Temple and Schur bounds for Mn₅ as a bow tie

Sites 1, 4 are Mn²⁺ (s = 5/2); sites 2, 3 are Mn⁴⁺ (s = 3/2); site 5 is Mn³⁺ (s = 2). H = Σ J Sᵢ·Sⱼ over 6 bonds (model values, cm⁻¹):
J = 40 on 2–3
J = −5 on 1–2
J = 4 on 1–4, 1–5
J = −4 on 1–3
J = 3 on 4–5
Bound E(S), the lowest energy of total spin S, and find the ground state's spin.

Bounds are rounded outwards (lower ones down, upper ones up), and the squared elements w and the terms of Schur's sum are rounded up. Errors and differences come from the printed numbers.

With S(…) summing spins, H is H₀ = 3 S₄·S₅ + 4 S₁·S(4,5) + 40 S₂·S₃ plus V = −5 S₁·S₂ − 4 S₁·S₃. If S(4,5), S(1,4,5) and S(2,3) have spins a, b and c, H₀ has Kambe's levels ε = −0.5 a(a+1) + 2 b(b+1) + 20 c(c+1) − 189.625. Piece by piece,
  −5 S₁·S₂ ≥ −5×(5/2)×(3/2) = −18.75
  −4 S₁·S₃ ≥ −4×(5/2)×(3/2) = −15
So V ≥ −18.75 − 15 = −33.75.

By Weyl, a sector's nth level is at least its nth ε − 33.75; ρ is this bound for n = 2. Its first Kambe state has ⟨H⟩ = η ≥ E, where each bond of V adds J × projection factors × the dot product of the groups it joins. V's squared elements w to other states follow from 6j symbols, and only nonzero ones are listed. Temple gives E ≥ η − Σw/(ρ − η) if η < ρ. The Schur complement gives E ≥ L if L < ρ and Σ w/(ε − 33.75 − L) ≤ η − L.

S = 0, 14 multiplets: (a, b, c) = (5/2, 0, 0) at ε = −194, (7/2, 1, 1) at −153.5, (5/2, 1, 1) at −150, (3/2, 1, 1) at −147.5, …
  η = −194 + 0 + 0 = −194, and ρ = −187.25.
  To (5/2, 1, 1) at −150: w = (−5 + 4)²×175/16 < 10.94
  Temple: E ≥ −194 − 10.94/6.75 ≥ −195.621.
  Schur: L = −194.975 works, as 10.94/11.225 ≤ 0.9747 ≤ 0.975.

S = 1, 39 multiplets: (a, b, c) = (7/2, 1, 0) at ε = −193.5, (5/2, 1, 0) at −190, (3/2, 1, 0) at −187.5, (5/2, 0, 1) at −154, …
  η = −193.5 + 0 + 0 = −193.5, and ρ = −223.75.
  To (7/2, 1, 1) at −153.5: w = (−5 + 4)²×125/32 < 3.907
  To (7/2, 2, 1) at −145.5: w = (−5 + 4)²×225/32 < 7.032
  Temple fails, as η ≥ ρ.
  Schur: L = −223.751 works, as 3.907/36.501 + 7.032/44.501 ≤ 0.1071 + 0.1581 = 0.2652 ≤ 30.251. Only L < ρ stops L from rising, although V doesn't couple the first state to the second.

S = 2, 56 multiplets: (a, b, c) = (9/2, 2, 0) at ε = −190, (7/2, 2, 0) at −185.5, (5/2, 2, 0) at −182, (3/2, 2, 0) at −179.5, …
  η = −190 + 0 + 0 = −190, and ρ = −219.25.
  To (9/2, 2, 1) at −150: w = (−5 + 4)²×125/24 < 5.209
  To (9/2, 3, 1) at −138: w = (−5 + 4)²×275/48 < 5.73
  Temple fails, as η ≥ ρ.
  Schur: L = −219.251 works, as 5.209/35.501 + 5.73/47.501 ≤ 0.1468 + 0.1207 = 0.2675 ≤ 29.251. Only L < ρ stops L from rising, although V doesn't couple the first state to the second.

S = 3, 62 multiplets: (a, b, c) = (9/2, 3, 0) at ε = −178, (7/2, 3, 0) at −173.5, (5/2, 3, 0) at −170, (3/2, 3, 0) at −167.5, …
  η = −178 + 0 + 0 = −178, and ρ = −207.25.
  To (9/2, 2, 1) at −150: w = (−5 + 4)²×1375/336 < 4.093
  To (9/2, 3, 1) at −138: w = (−5 + 4)²×5/12 < 0.4167
  To (9/2, 4, 1) at −122: w = (−5 + 4)²×45/7 < 6.429
  Temple fails, as η ≥ ρ.
  Schur: L = −207.251 works, as 4.093/23.501 + 0.4167/35.501 + 6.429/51.501 ≤ 0.1742 + 0.0118 + 0.1249 = 0.3109 ≤ 29.251. Only L < ρ stops L from rising, although V doesn't couple the first state to the second.

Diagonalization certifies −194.224679 ≤ E(0) ≤ −194.224678. Errors from that upper end, relative to η − E ≈ −194 + 194.224678 = 0.224678, with Schur and Ritz keeping the lowest Kambe states exactly:
  Weyl: ≥ −227.75 (14921%)
  Temple: ≥ −195.621 (621%)
  1 to 2 states: ≥ −194.975 (334%), ≤ −194 (100%)
  3 states: ≥ −194.224775 (0.043%), ≤ −194.22447 (0.093%)
Second-order perturbation theory, −194 − 10.94/44 ≈ −194.249, is too low by 11% of η − E.

For other spins Weyl gives E(4) ≥ −195.75 from (9/2, 4, 0), E(5) ≥ −175.75 from (9/2, 5, 0), E(6) ≥ −151.75 from (9/2, 6, 0), and no less for the rest. Schur improves that to E(4) ≥ −191.251. That leaves S = 0, 1, 2 and 3 open. With every sector diagonalized, E(0) ≤ −194.224678 and any other spin has E ≥ −193.7216, so 0 is lowest, by at least 0.503078 cm⁻¹.